Bound states of a waveguide junction with three leads

· ← A · · · · ·
· · B · · C · ·
· D E F G H I ·
· J · ↓ · K · ·
← L · · · M N O
· · · · · · P ·

The lettered columns are 3, 3, 3, 2, 3, 2 and 2 wide, and the rows, from the top, 2, 2, 3, 2, 3 and 2 high. Each arrow continues its row or column to infinity. With hard walls, bound the eigenvalues λₙ of −∇² below the continuum.

Bounds are rounded outwards (lower ones down, upper ones up). Gaps and binding energies come from the printed numbers.

The leads are 2 and 3 wide, so the continuum's edge is π²/9 = 1.096623. Hersch's method gives each shared border its own number p, and adds p∫ψ² over that border to the energy on one side and −p∫ψ² on the other, which changes nothing in total. Each piece then separates into intervals with these Robin coefficients at their ends (∞ at walls), and λ₁ is at least the lowest piece's level. The table gives each interval's two coefficients and its ground state, with rounded constants and coordinates measured within the piece, and adds up the exact levels, each rounded down.

piece | x ends: ground state | y ends: ground state | level ≥
A | (1.35, ∞): sin(0.858(3−x)) | (−0.55, ∞): sinh(0.277(2−y)) | 0.736 − 0.077 = 0.659
B | (∞, ∞): sin(πx/3) | (−0.66, 0.55): cosh(0.669(2−y) + 1.2) | 1.096 − 0.448 = 0.648
C | (∞, ∞): sin(πx/3) | (−0.77, ∞): sinh(0.672(2−y)) | 1.096 − 0.452 = 0.644
D | (∞, −0.25): sin(0.282x) | (0.63, ∞): sin(0.755(3−y)) | 0.079 + 0.570 = 0.649
E | (0.25, 0): cos(0.257(3−x)) | (∞, 0.66): sin(0.762y) | 0.066 + 0.580 = 0.646
F | (0, 0.24): cos(0.253x) | (0.67, ∞): sin(0.764(3−y)) | 0.064 + 0.583 = 0.647
G | (−0.24, −0.5): cosh(0.670x − 0.37) | (∞, ∞): sin(πy/3) | −0.449 + 1.096 = 0.647
H | (0.5, 0.77): cos(0.558x − 0.73) | (0.61, 0.77): cos(0.579y − 0.81) | 0.311 + 0.335 = 0.646
I | (−0.77, ∞): sinh(0.672(2−x)) | (∞, ∞): sin(πy/3) | −0.452 + 1.096 = 0.644
J | (∞, ∞): sin(πx/3) | (0.26, −0.63): cosh(0.669y + 0.41) | 1.096 − 0.449 = 0.647
K | (∞, ∞): sin(πx/3) | (0.15, −0.61): cosh(0.666y + 0.23) | 1.096 − 0.444 = 0.652
L | (0.67, ∞): sin(0.764(3−x)) | (∞, −0.26): sin(0.265y) | 0.583 + 0.070 = 0.653
M | (∞, 0.39): sin(0.694x) | (∞, −0.15): sin(0.405y) | 0.481 + 0.164 = 0.645
N | (−0.39, 0.77): sinh(0.297(2−x) + 0.41) | (1.36, ∞): sin(0.859(3−y)) | −0.089 + 0.738 = 0.649
O | (−0.77, ∞): sinh(0.672(2−x)) | (∞, ∞): sin(πy/3) | −0.452 + 1.096 = 0.644
P | (∞, ∞): sin(πx/2) | (∞, −1.36): sinh(1.35y) | 2.467 − 1.817 = 0.650

The leads at F and L, with p = −0.67, have π²/9 − 0.67² ≥ 0.647 and the lead at A, with p = −1.35, has π²/4 − 1.35² ≥ 0.644. So λ₁ ≥ 0.644.

Cutting off a lead 1.5 widths down with a Robin wall of coefficient κ leaves a tail that costs at least its threshold minus κ². So λₙ is at least the smaller of that and the cut region's n-th level, which finite elements bound by Lehmann–Goerisch. The same functions, with tails that decay at the rate κ, give upper bounds. Binding is the edge minus the upper bound.

n | widest lead's κ | lower | upper | binding/edge | gap/binding
1 | 0.6022 | 0.733805 | 0.733827 | 33.1% | 0.0061%
2 | 0.5437 | 0.800822 | 0.800853 | 27.0% | 0.010%
3 | 0.3576 | 0.968625 | 0.968645 | 11.7% | 0.016%
4 | 0.3003 | 1.00635 | 1.00639 | 8.23% | 0.044%
5 | 0.2184 | 1.04886 | 1.04889 | 4.35% | 0.063%

Neumann cuts at the arrows' tails (Robin ones in narrower leads) leave level 6 at or above 1.274, so exactly five levels lie below the edge. The maps give the trial probabilities in percent (uncertified), with the sign of ψ, or ± where both signs matter.

n = 1, with 1% in the leads (rounding makes the sum 98%):
 · <1  ·  ·  ·  ·  ·
 · <1  ·  ·  4  ·  ·
<1  3  8 10 58  4  ·
<1  ·  ·  ·  8  ·  ·
<1  ·  ·  ·  2 <1 <1
 ·  ·  ·  ·  · <1  ·

n = 2, with 5% in the leads:
  ·  +1   ·   ·   ·   ·   ·
  ·  +7   ·   ·  −1   ·   ·
+10 +39 +23  ±1  −9  −1   ·
 +2   ·   ·   ·  −1   ·   ·
 <1   ·   ·   ·  <1  <1  <1
  ·   ·   ·   ·   ·  <1   ·

n = 3, with 16% in the leads:
  ·  <1   ·   ·   ·   ·   ·
  ·  −2   ·   ·  <1   ·   ·
−18  −7 +22  +3  −1  <1   ·
−12   ·   ·   ·  −1   ·   ·
−13   ·   ·   ·  −3  −2  <1
  ·   ·   ·   ·   ·  <1   ·

n = 4, with 2% in the leads:
  ·  <1   ·   ·   ·   ·   ·
  ·  <1   ·   ·  −1   ·   ·
 −1  <1  +1  <1  −4  <1   ·
 −1   ·   ·   ·  +7   ·   ·
 −2   ·   ·   · +43 +32  +5
  ·   ·   ·   ·   ·  +1   ·

n = 5, with 34% in the leads:
  ·  −1   ·   ·   ·   ·   ·
  ·  −5   ·   ·  <1   ·   ·
 −2 −10  +9  +1  −1  <1   ·
 +6   ·   ·   ·  <1   ·   ·
+29   ·   ·   ·  +1  +1  <1
  ·   ·   ·   ·   ·  <1   ·